Two coupled potential curves

(a) A particle on the line with two internal states has H = −d²/dx² + [[V₁, C], [C, V₂]] (ħ²/2m = 1), with V₁ = x², V₂ = x² − 2x and C = 2. Enclose its lowest energy E₀.
(b) As in (a), with V₂ = x² − 2x + 4.

Bounds are rounded outwards (lower ones down, upper ones up). Gaps and percentages come from the rounded numbers as printed.

(a) Each channel obeys −d²/dx² ≥ W′ − W² with a W of its own. So with Uᵢ = Vᵢ + Wᵢ′ − Wᵢ², H ≥ E if U₁ > E and (U₁ − E)(U₂ − E) ≥ C² everywhere.

The uncoupled oscillators' W₁ = x and W₂ = x − 1 give the constants 1 and 0, so E₀ ≥ 1/2 − √((1/2)² + 4) = 1/2 − √17/2 > −1.5616.

Take W₁ = W₂ = 13x/15 − 17/30, and E = −37/25. Then
  U₁ − E = 56x²/225 + 221x/225 + 1823/900 = (56/225)(x + 221/112)² + 17749/16800
  U₂ − E = 56x²/225 − 229x/225 + 1823/900
  (U₁ − E)(U₂ − E) − C² = 3136x⁴/50625 − 448x³/50625 + 29x²/3375 − 3646x/50625 + 83329/810000 = (3136/50625)(x² − x/14 − 1/2)² + (79/1125)(x − 43/79)² + 31561/474000
so E₀ ≥ −37/25 = −1.48.

Upper bound. Put exp(−a(x − bᵢ)²/2) in channel i, with overlap exp(−a(b₁ − b₂)²/4). For a = 11/12, b₁ = 5/12 and b₂ = 3/4, the channels' energies are 11/24 + 6/11 + 25/144 = 1865/1584 and 11/24 + 6/11 − 15/16 = 35/528, and their coupling is 2e^(−11/432). So E₀ ≤ 985/1584 − √((5/9)² + 4e^(−11/216)) < −1.4054.

So −1.4800 ≤ E₀ ≤ −1.4054, a gap of 8.1% of the height above the lower adiabatic curve's minimum (0.924). Numerically (uncertified) E₀ ≈ −1.40641. On the same scale the lower bounds −1.5616 and −1.4800 miss it by 17% and 8.0%, and the upper by 0.11%.

(b) The uncoupled oscillators' W₁ = x and W₂ = x − 1 give the constants 1 and 4, so E₀ ≥ 5/2 − √((3/2)² + 4) = 0.

Take W₁ = W₂ = 9x/10 − 2/15, and E = 1/25. Then
  U₁ − E = 19x²/100 + 6x/25 + 379/450 = (19/100)(x + 12/19)² + 6553/8550
  U₂ − E = 19x²/100 − 44x/25 + 2179/450
  (U₁ − E)(U₂ − E) − C² = 361x⁴/10000 − 361x³/1250 + 14797x²/22500 − 1801x/5625 + 15841/202500 = (361/10000)(x² − 4x + 1)² + (353/45000)(x − 2)² + 8707/810000
so E₀ ≥ 1/25 = 0.04.

For a = 1, b₁ = 1/10 and b₂ = 2/5, the channels' energies are 1/2 + 1/2 + 1/100 = 101/100 and 1/2 + 1/2 + 84/25 = 109/25, and their coupling is 2e^(−9/400). So E₀ ≤ 537/200 − √((67/40)² + 4e^(−9/200)) < 0.1102.

So 0.0400 ≤ E₀ ≤ 0.1102, a gap of 7.3% of the height above the lower adiabatic curve's minimum (0.961). Numerically (uncertified) E₀ ≈ 0.10888. On the same scale the lower bounds 0.0000 and 0.0400 miss it by 11% and 7.2%, and the upper by 0.14%.